Ground-state bootstrap of a circuit of four Josephson junctions on three islands

Superconducting islands 1, 2 and 3 and the ground, 0, are joined by the junctions 1–0, 1–2 (flux phase π), 1–3 (area 0.75) and 2–0 (two pairs at a time). A junction of the default area, 1, has capacitance C and Josephson energy 1, in units of e²/2C. A further capacitance C joins each of 1–2 and 2–3. H = 4nᵀc⁻¹n + V, where c is the capacitance matrix in units of C, nⱼ = −i ∂/∂φⱼ counts Cooper pairs, with no cut-off, and
  V = −cos φ₁ − 0.75 cos(φ₁ − φ₃) + cos(φ₁ − φ₂) − cos 2φ₂.
Bound the ground energy E₀ on both sides.

Bounds, including derived ones, are rounded outwards (lower ones down, upper ones up). Gaps and growth factors come from the printed numbers.

Here c = [3.75, −2, −0.75; −2, 4, −1; −0.75, −1, 1.75], so the charging energy is (96n₁² + 136n₁n₂ + 160n₁n₃ + 96n₂² + 168n₂n₃ + 176n₃²)/41. The ground state is invariant under (φ₁, φ₂, φ₃) → (−φ₁, −φ₂, −φ₃). For an angle θ, write i[H, θ] = 2κm with [θ, m] = i, and V′ = i[m, V]. The stationarity of m sin tθ is the recursion 2κt⟨m cos tθ m⟩ = ⟨V′ sin tθ⟩ − ½κt³⟨cos tθ⟩. For instance, at t = 1:
  θ = φ₁: κ = 96/41, m = (24n₁ + 17n₂ + 20n₃)/24, V′ = (24 sin φ₁ + 3 sin(φ₁ − φ₃) − 7 sin(φ₁ − φ₂) + 34 sin 2φ₂)/24
    ⟨m cos θ m⟩ = (984 − 2304⟨cos φ₁⟩ − 287⟨cos φ₂⟩ + 123⟨cos φ₃⟩ − 984⟨cos 2φ₁⟩ − 123⟨cos(2φ₁ − φ₃)⟩ + 287⟨cos(2φ₁ − φ₂)⟩ − 1394⟨cos(φ₁ + 2φ₂)⟩ + 1394⟨cos(φ₁ − 2φ₂)⟩)/9216
  θ = φ₁ − φ₃: κ = 112/41, m = (n₁ − n₂ − 6n₃)/7, V′ = (4 sin φ₁ + 21 sin(φ₁ − φ₃) − 8 sin(φ₁ − φ₂) − 8 sin 2φ₂)/28
    ⟨m cos θ m⟩ = (861 + 164⟨cos φ₃⟩ − 3136⟨cos(φ₁ − φ₃)⟩ − 328⟨cos(φ₂ − φ₃)⟩ − 164⟨cos(2φ₁ − φ₃)⟩ − 861⟨cos(2φ₁ − 2φ₃)⟩ + 328⟨cos(2φ₁ − φ₂ − φ₃)⟩ + 328⟨cos(φ₁ + 2φ₂ − φ₃)⟩ − 328⟨cos(φ₁ − 2φ₂ − φ₃)⟩)/12544

For a real periodic F, H is the local energy ε = (H exp F)/exp F plus a positive form in the operators ∂ⱼ − ∂ⱼF. Take
  F = 0.28 cos φ₁ + 0.21 cos(φ₁ − φ₃) − 0.44 cos(φ₁ − φ₂) + 0.11 cos 2φ₂
  ∂₁F = −0.28 sin φ₁ − 0.21 sin(φ₁ − φ₃) + 0.44 sin(φ₁ − φ₂)
  ∂₂F = −0.44 sin(φ₁ − φ₂) − 0.22 sin 2φ₂
  ∂₃F = 0.21 sin(φ₁ − φ₃)
  ε = (−34942 − 35300 cos φ₁ + 8624 cos φ₂ − 2352 cos φ₃ + 9408 cos 2φ₁ + 6776 cos(φ₁ + φ₂) − 18075 cos(φ₁ − φ₃) + 40900 cos(φ₁ − φ₂) + 3100 cos 2φ₂ + 7392 cos(φ₂ − φ₃) + 2352 cos(2φ₁ − φ₃) − 8624 cos(2φ₁ − φ₂) + 10472 cos(φ₁ + 2φ₂) − 10472 cos(φ₁ − 2φ₂) + 6174 cos(2φ₁ − 2φ₃) − 7392 cos(2φ₁ − φ₂ − φ₃) + 13552 cos(2φ₁ − 2φ₂) − 1848 cos(φ₁ + 2φ₂ − φ₃) + 1848 cos(φ₁ − 2φ₂ − φ₃) − 6776 cos(φ₁ − 3φ₂) + 5808 cos 4φ₂)/102500
A sum of squares proves ε ≥ −1.29, so E₀ ≥ −1.29.

At level L, an operator O combines products of up to L of V's exponentials, and of up to L − 1 with one nⱼ. Every state has ⟨O†O⟩ ≥ 0, and the ground state is stationary and has ⟨O†[H, O]⟩ ≥ 0 too. The least and greatest ⟨H⟩ that they allow bound E₀, by exactly checked semidefinite duals. The gap is from the lower bound to the best trial energy, relative to the energy gained from V, −E₀ ≈ 0.688.

L | operators | lower, from ⟨O†O⟩ alone | lower | upper | gap | seconds
1 | 12 | −1.196 | −0.862 | none | 0.25 | 0.1
2 | 68 | −0.702 | −0.6910 | 1.323 | 0.0038 | 13

Trial states give E₀ ≤ −0.311 (a product state) and E₀ ≤ −0.6884 (all |nⱼ| ≤ 9). The bootstrap's upper bound can't pass about −0.17, the ground energy with n shifted by (0.5, 0.5, 0.5), whose commutators are the same. With constraints left out at level 2:

restriction | lower | distance from the best trial energy grows by
no exponential multiplies an nⱼ | −0.711 | ×8.7
⟨O†[H, O]⟩ ≥ 0 only at level 1, stationarity kept | −0.701 | ×4.8
no new operator uses φ₁ − φ₂ | −0.738 | ×19

The constraints bound other means too. The last two columns are uncertified.

mean of | certified at level 2, with ⟨H⟩ ≤ the trial energy | an optimum of ⟨O†O⟩ ≥ 0 at level 1 | product state
cos φ₁ | [0.400, 0.439] | 0.57 | 0.45
cos(φ₁ − φ₂) | [−0.594, −0.546] | −0.65 | −0.11
cos(φ₁ − φ₃) | [0.254, 0.288] | 0.41 | 0.035
cos 2φ₂ | [0.124, 0.140] | 0.32 | 0.12

O = −0.1 sin φ₁ − 0.1 sin(φ₁ − φ₃) − sin(φ₁ − φ₂) has zero mean, ⟨O[H, O]⟩ ≤ 0.76 and ⟨O²⟩ ≥ 0.409, so E₁ − E₀ ≤ 1.859 (diagonalization gives 1.589). Second-order perturbation theory gives −0.7360, which is provably too low.